XY triangular-lattice fragment of five spins with a mode that stretches two bonds

With Pauli matrices X, Y, Z, and no cut-off on the quanta, whose energy is the unit,
H = h + a†a + gV(a + a†), g = 0.3,
h = 0.5(X₁ + X₂ + X₃ + X₄ + X₅) + 0.25(X₁X₂ + Y₁Y₂ + X₂X₃ + Y₂Y₃ + X₂X₅ + Y₂Y₅ + X₃X₄ + Y₃Y₄ + X₃X₅ + Y₃Y₅),
V = X₁X₂ + Y₁Y₂ + X₃X₄ + Y₃Y₄.
Enclose the lowest energy E.

Bounds are rounded outwards (lower ones down, upper ones up). Gaps come from the printed numbers.

h has the lowest level −2.089. With |A|² = A†A, dropping |a + gV|² leaves h − 0.09V² ≥ −3.092, where
V² = 4 − 2(Z₁Z₂ + Z₃Z₄) + 2(X₁X₂X₃X₄ + X₁X₂Y₃Y₄ + Y₁Y₂X₃X₄ + Y₁Y₂Y₃Y₄).
The bound ignores the commutators
C = [h, V] = i(Y₁Z₂ + Z₁Y₂ + Y₃Z₄ + Z₃Y₄) − 0.5i(X₁Z₂Y₃ − Y₁Z₂X₃ + X₁Z₂Y₅ − Y₁Z₂X₅ − X₂Z₃Y₄ + Y₂Z₃X₄ + Z₃X₄Y₅ − Z₃Y₄X₅),
D = [V, C] = −2(X₁ + X₂ + X₃ + X₄) − 2(X₂X₃ + Y₂Y₃) − X₂X₅ − Y₂Y₅ − X₃X₅ − Y₃Y₅ + 2(X₁Z₂Z₃X₄ + Y₁Z₂Z₃Y₄),
C†C = 6 + X₂ + X₃ + 2X₅ + 2(X₁X₂ + X₃X₄) − 0.5(Z₁Z₃ + Z₁Z₅ + Z₂Z₄ − X₂X₅ − Y₂Y₅ − X₃X₅ − Y₃Y₅ + Z₄Z₅) + X₁X₂X₃ + Y₁X₂Y₃ − X₁Z₂Z₄ + X₁X₂X₅ + Y₁X₂Y₅ − Z₁Z₃X₄ + X₂X₃X₄ + Y₂X₃Y₄ + X₃X₄X₅ + X₃Y₄Y₅ + 0.5(X₁X₂X₃X₄ + X₁Y₂X₃Y₄ + X₁Z₂Z₃X₄ + Y₁X₂Y₃X₄ + Y₁Y₂Y₃Y₄) + 2(Y₁Z₂Y₃Z₄ + Z₁Y₂Y₃Z₄ + Z₁Y₂Z₃Y₄) + 2.5Y₁Z₂Z₃Y₄ − X₁Z₂Y₃Z₄Y₅ − X₁Z₂Z₃Y₄Y₅ + Y₁Z₂Y₃Z₄X₅ − Y₁Z₂Z₃X₄Y₅ − Z₁Y₂Z₃X₄Y₅ + Z₁Y₂Z₃Y₄X₅ + 2Y₁Z₂Z₃Y₄X₅.

Eigenstates have ⟨[H, Va]⟩ = ⟨(C − V)a − gV²⟩ = 0. Adding cg times this and its adjoint turns the square into |a + g(1 − c)V − gcC|², and leaves h − g²[(1 + c²)V² − c(1 − c)D + c²C†C]. Its lowest level, a lower bound on E for any c, is at least −3.089 at c = 0.02, −3.088 at 0.03, −3.087 at 0.05, −3.091 at 0.1 and −3.105 at 0.15 (near the best of eleven values tried, 20 ms in all). For c = 0.05 the operator is
h − 0.090225V² + 0.004275D − 0.000225C†C = −0.36225 + 0.49145(X₁ + X₄) + 0.491225(X₂ + X₃) + 0.49955X₅ + 0.24955(X₁X₂ + X₃X₄) + 0.25(Y₁Y₂ + Y₃Y₄) + 0.18045(Z₁Z₂ + Z₃Z₄) + 0.0001125(Z₁Z₃ + Z₁Z₅ + Z₂Z₄ + Z₄Z₅) + 0.24145(X₂X₃ + Y₂Y₃) + 0.2456125(X₂X₅ + Y₂Y₅ + X₃X₅ + Y₃Y₅) − 0.000225(X₁X₂X₃ + Y₁X₂Y₃ − X₁Z₂Z₄ + X₁X₂X₅ + Y₁X₂Y₅ − Z₁Z₃X₄ + X₂X₃X₄ + Y₂X₃Y₄ + X₃X₄X₅ + X₃Y₄Y₅) − 0.1805625(X₁X₂X₃X₄ + Y₁Y₂Y₃Y₄) − 0.18045(X₁X₂Y₃Y₄ + Y₁Y₂X₃X₄) − 0.0001125(X₁Y₂X₃Y₄ + Y₁X₂Y₃X₄) + 0.0084375X₁Z₂Z₃X₄ − 0.00045(Y₁Z₂Y₃Z₄ + Z₁Y₂Y₃Z₄ + Z₁Y₂Z₃Y₄) + 0.0079875Y₁Z₂Z₃Y₄ + 0.000225(X₁Z₂Y₃Z₄Y₅ + X₁Z₂Z₃Y₄Y₅ − Y₁Z₂Y₃Z₄X₅ + Y₁Z₂Z₃X₄Y₅ + Z₁Y₂Z₃X₄Y₅ − Z₁Y₂Z₃Y₄X₅) − 0.00045Y₁Z₂Z₃Y₄X₅.

The adiabatic bound works with the coordinate q = (a + a†)/2 instead. The zero-point energy of an oscillator of frequency κ gives a†a ≥ (1 − κ²)q² − (1 − κ)/2, and what is left can be minimized at each q. The lowest level of h + 0.6qV is concave in q, so it lies above its chords, and its slope is at most 2.4 in size. At q = −1.4, −1.2, …, 1.4 it is at least −3.519, −3.121, −2.744, −2.414, −2.174, −2.001, −2.025, −2.09, −2.217, −2.657, −3.11, −3.569, −4.033, −4.501, −4.97. With κ = 0.15 the worst piece is −1.693 − 2.34q + 0.9775q² − 0.425, at q ≈ 1.197, so E ≥ −3.519. A finer and wider grid gives −3.518 at κ = 0.15, and a coherent state at q = 1.15 gives E ≤ −3.060.

Ritz gives −2.491 with 1 quantum, −2.814 with 2, −3.031 with 4 and −3.067191 with 8. From below, E ≥ x if every 32×32 pivot Fₙ = h + n − x − (n + 1)g²VFₙ₊₁⁻¹V is positive, where a completed square shows Fₙ ≥ n/2 for large n. With that and Ritz at 20 quanta, E is in [−3.0672908, −3.0672907] (70 ms). Relative to the shift from h's level (≈ 0.978) the gaps are 2.5% (square), 2.0% (commutator) and 46% (adiabatic).

uncertified means | h | V² | D | C†C
lowest level at c = 0 | −1.73 | 15.17 | 2.19 | 2.60
at c = 0.05 | −1.72 | 15.22 | 2.08 | 2.60
Ritz state, with ⟨a†a⟩ ≈ 1.4 | −1.70 | 15.38 | 1.68 | 2.68

As g varies, with the lower bounds on the left:
g | square | commutator (c) | adiabatic (κ) | E | coherent state
0.075 | −2.102 | −2.099 (0.2) | −2.170 (0.88) | [−2.096, −2.095] | −2.091
0.15 | −2.142 | −2.128 (0.2) | −2.430 (0.5) | [−2.118, −2.117] | −2.101
0.225 | −2.504 | −2.500 (0.05) | −2.896 (0.3) | [−2.482, −2.481] | −2.472
0.3 | −3.092 | −3.087 (0.05) | −3.518 (0.15) | [−3.068, −3.067] | −3.060
0.45 | −4.834 | −4.830 (0.03) | −5.293 (0.1) | [−4.814, −4.813] | −4.810
0.6 | −7.322 | −7.319 (0.02) | −7.795 (0.05) | [−7.307, −7.306] | −7.304